Building Bazley's bound for ¹Σ⁺, ³Σ⁺ and ³Π in LiHeH⁴⁺ (line, R = 2 bohr)

Two electrons move in the continuum around fixed nuclei: Li, H and He lie on a line in that order, with spacing R, where R = 2. In atomic units Ĥ = h₁ + h₂ + 1/r₁₂, with h = −∇²/2 − 3/r_Li − 1/r_H − 2/r_He. Energies omit the nuclear repulsion, 2/2 + 3/2 + 6/4 = 4. The point group is C∞v, of whose rotations about the z axis only multiples of 45° are used to sort the states. In each of the sectors ¹Σ⁺ (totally symmetric), ³Σ⁺ and ³Π (transforming like x), the levels are E₀ ≤ E₁ ≤ …, with each multiplet counted once. Which configurations carry the lower bound on E₀?

Bounds are rounded outwards (lower ones down, upper ones up). Gaps and percentages come from the printed numbers.

The states of h below −1.11 are counted by the eigenvalues above 1 of its Birman–Schwinger kernel. Expanding that in 1518 Sturmians, with a bound on the rest, shows that eigenvalue number 18 is at most 0.972, so there are only 17: 7×σ + 4×π + δ. Gaussian orbitals |i⟩ approximate those, and 5×σ + 2×π more, marked °, allow for correlation. Bounds on their residuals prove h ≥ Σ eᵢ|i⟩⟨i| − 1.11(1 − P), where P projects on all 26. These are the main ones used below, with their radius about the centre of charge, their mean inverse distance from each kind of centre (which shows where they sit) and their e:

orbital | √⟨r²⟩ | ⟨1/r_Li⟩ | ⟨1/r_H⟩ | ⟨1/r_He⟩ | e
1σ | 1.74 | 2.99 | 0.51 | 0.25 | −5.506
2σ | 2.29 | 0.28 | 0.61 | 1.83 | −3.302
3σ | 1.44 | 0.62 | 1.17 | 0.63 | −2.756
1π | 2.10 | 0.73 | 0.52 | 0.29 | −2.102
4σ | 2.9 | 0.79 | 0.36 | 0.21 | −1.870
5σ | 2.0 | 0.67 | 0.74 | 0.55 | −1.788
2π | 2.5 | 0.40 | 0.50 | 0.51 | −1.689
3π | 3.1 | 0.39 | 0.42 | 0.44 | −1.268
4π | 3.8 | 0.37 | 0.32 | 0.24 | −1.157
8σ° | 2.6 | 1.43 | 0.58 | 0.32 | −0.869
9σ° | 2.3 | 0.93 | 1.21 | 0.48 | −0.824
5π° | 2.5 | 0.72 | 0.59 | 0.52 | −0.743
11σ° | 2.3 | 1.66 | 0.98 | 0.63 | −0.433
6π° | 2.8 | 1.04 | 0.48 | 0.33 | −0.329

Without repulsion a configuration has its bare energy, the sum of its e. A state with an electron outside P is only known to lie above −5.506 − 1.11 = −6.616, a ceiling on every bound from these orbitals. Bazley's projection restores part of the repulsion: by Cauchy–Schwarz, 1/r₁₂ is at least the operator that is (Q r₁₂ Q)⁻¹ on a set Q of configurations and 0 elsewhere, so that replacement lowers every level. A bound is set either by an eigenvalue of the matrix inside Q or by something left outside. Q starts from the lowest configuration. Each later step adds the lowest one outside if that holds the bound down, and otherwise the one that gains most at that step. The first few give a certificate: with their bare energies D on a diagonal and a rounded matrix M ≥ Q r₁₂ Q, completing squares in D + M⁻¹ − x leaves as many negative ones as there are eigenvalues below x. That is done with the exact M⁻¹ and shown rounded, without terms under 0.0005, and rounding M and x can leave it a little below the table's row for the same configurations. The conclusions use each table's last row, and not these short certificates.

¹Σ⁺ has 12·13/2 (σ⊗σ) + 6·7/2 (π⊗π) + 1·2/2 (δ⊗δ) = 100 configurations. From above, 128 correlated Gaussians give −9.2977, which leaves 1.7143 to recover from bare (1σ)².

added to Q | its bare energy | bound set by | E₀ ≥ | recovered
(1σ)² | −5.506 − 5.506 = −11.012 | Q's matrix | −9.646 | 79.7%
1σ 4σ | −5.506 − 1.870 = −7.376 | Q's matrix | −9.622 | 81.1%
1σ 8σ° | −5.506 − 0.869 = −6.375 | Q's matrix | −9.601 | 82.3%
1σ 11σ° | −5.506 − 0.433 = −5.939 | Q's matrix | −9.580 | 83.5%
1σ 9σ° | −5.506 − 0.824 = −6.330 | Q's matrix | −9.566 | 84.3%
1σ 5σ | −5.506 − 1.788 = −7.294 | Q's matrix | −9.557 | 84.9%
1σ 3σ | −5.506 − 2.756 = −8.262 | Q's matrix | −9.541 | 85.8%
all 100 |  | Q's matrix | −9.453 | 90.9%

For the first three, with x = −9.602:

rows of M | rows of M⁻¹, to four decimals | diagonal of D + M⁻¹ − x
0.732  −0.169  −0.105 | 1.4259  0.1721  0.1399 | 0.0159
−0.169  1.837  −0.537 | 0.1721  0.6194  0.2026 | 2.8454
−0.105  −0.537  1.731 | 0.1399  0.2026  0.6490 | 3.8760

The quadratic form is about 3.876(v₃ + 0.036v₁ + 0.052v₂)² + 2.835(v₂ + 0.058v₁)² + 0.0013v₁². Outside Q nothing is below 1σ 2σ at −8.808, so E₀ ≥ −9.602, against the table's −9.601.

³Σ⁺ has 12·11/2 (σ⊗σ) + 6·5/2 (π⊗π) = 81 configurations. From above, 256 correlated Gaussians give −8.5351, which leaves 0.2729 to recover from bare 1σ 2σ.

added to Q | its bare energy | bound set by | E₀ ≥ | recovered
1σ 2σ | −5.506 − 3.302 = −8.808 | Q's matrix | −8.545 | 96.4%
1σ 3σ | −5.506 − 2.756 = −8.262 | Q's matrix | −8.542 | 97.5%
1σ 5σ | −5.506 − 1.788 = −7.294 | Q's matrix | −8.541 | 97.8%
2σ 3σ | −3.302 − 2.756 = −6.058 | Q's matrix | −8.540 | 98.2%
2σ 4σ | −3.302 − 1.870 = −5.172 | Q's matrix | −8.540 | 98.2%
2σ 8σ° | −3.302 − 0.869 = −4.171 | Q's matrix | −8.540 | 98.2%
2σ 5σ | −3.302 − 1.788 = −5.090 | Q's matrix | −8.539 | 98.6%
all 81 |  | Q's matrix | −8.538 | 98.9%

For the first three, with x = −8.542:

rows of M | rows of M⁻¹, to four decimals | diagonal of D + M⁻¹ − x
3.81  −0.56  0.22 | 0.2727  0.0665  −0.0087 | 0.0067
−0.56  2.22  −0.59 | 0.0665  0.4984  0.1174 | 0.7784
0.22  −0.59  2.38 | −0.0087  0.1174  0.4501 | 1.6981

The quadratic form is about 1.698(v₃ − 0.005v₁ + 0.069v₂)² + 0.770(v₂ + 0.087v₁)² + 0.0009v₁². Outside Q nothing is below 1σ 4σ at −7.376, so E₀ ≥ −8.542, against the table's −8.541.

³Π has 12·6 (σ⊗π) + 6·1 (π⊗δ) = 78 configurations. From above, 256 correlated Gaussians give −7.0462, which leaves 0.5618 to recover from bare 1σ 1π.

added to Q | its bare energy | bound set by | E₀ ≥ | recovered
1σ 1π | −5.506 − 2.102 = −7.608 | 1σ 2π | −7.195 | 73.5%
1σ 2π | −5.506 − 1.689 = −7.195 | Q's matrix | −7.078 | 94.3%
1σ 4π | −5.506 − 1.157 = −6.663 | Q's matrix | −7.072 | 95.4%
1σ 6π° | −5.506 − 0.329 = −5.835 | Q's matrix | −7.066 | 96.5%
1π 4σ | −2.102 − 1.870 = −3.972 | Q's matrix | −7.064 | 96.8%
1π 8σ° | −2.102 − 0.869 = −2.971 | Q's matrix | −7.063 | 97.0%
1σ 5π° | −5.506 − 0.743 = −6.249 | Q's matrix | −7.062 | 97.2%
all 78 |  | Q's matrix | −7.055 | 98.4%

For the first three, with x = −7.072:

rows of M | rows of M⁻¹, to four decimals | diagonal of D + M⁻¹ − x
1.836  −0.512  −0.402 | 0.5849  0.0917  0.0668 | 0.0489
−0.512  3.270  −0.006 | 0.0917  0.3202  0.0110 | 0.1972
−0.402  −0.006  3.530 | 0.0668  0.0110  0.2909 | 0.6999

The quadratic form is about 0.700(v₃ + 0.095v₁ + 0.016v₂)² + 0.197(v₂ + 0.460v₁)² + 0.0008v₁². Outside Q nothing is below 1σ 3π at −6.774, so E₀ ≥ −7.072.

Taking out of the full Q every configuration with an orbital of one symmetry lowers the bounds by:

orbitals | ¹Σ⁺ | ³Σ⁺ | ³Π
σ | 1.559 (to bare (1σ)²) | 0.270 (to bare 1σ 2σ) | 0.553 (to bare 1σ 1π)
π | 0.032 | under 0.001 | 0.553 (to bare 1σ 1π)
δ | under 0.001 | unused | 0.001

The full bounds took 18 s. In the vector that attains each (uncertified), the slack comes from the projected repulsion and from replacing h by e. Those two parts reach from the unrounded bound up to that vector's own true energy, and so need not add up to the gap to the Gaussians' upper bound. That gap is also given relative to the ionization energy (the ion's ground energy, from a separate trial function, less this level's upper bound: −5.505 + 9.297 = 3.792 for ¹Σ⁺, −5.505 + 8.535 = 3.030 for ³Σ⁺, −5.505 + 7.046 = 1.541 for ³Π).

sector | leading weights | true − projected repulsion | ⟨h₁ + h₂⟩ − bare | gap
¹Σ⁺ | (1σ)² 0.978, 1σ 3σ 0.0059, 1σ 4σ 0.0057 | 1.6348 − 1.4751 = 0.1597 | 0.0173 | 0.1553 (4.1%)
³Σ⁺ | 1σ 2σ 0.991, 1σ 3σ 0.0083 | 0.2660 − 0.2657 = 0.0003 | 0.0019 | 0.0029 (0.096%)
³Π | 1σ 1π 0.769, 1σ 2π 0.218, 1σ 4π 0.0099 | 0.4565 − 0.4492 = 0.0073 | 0.0040 | 0.0088 (0.57%)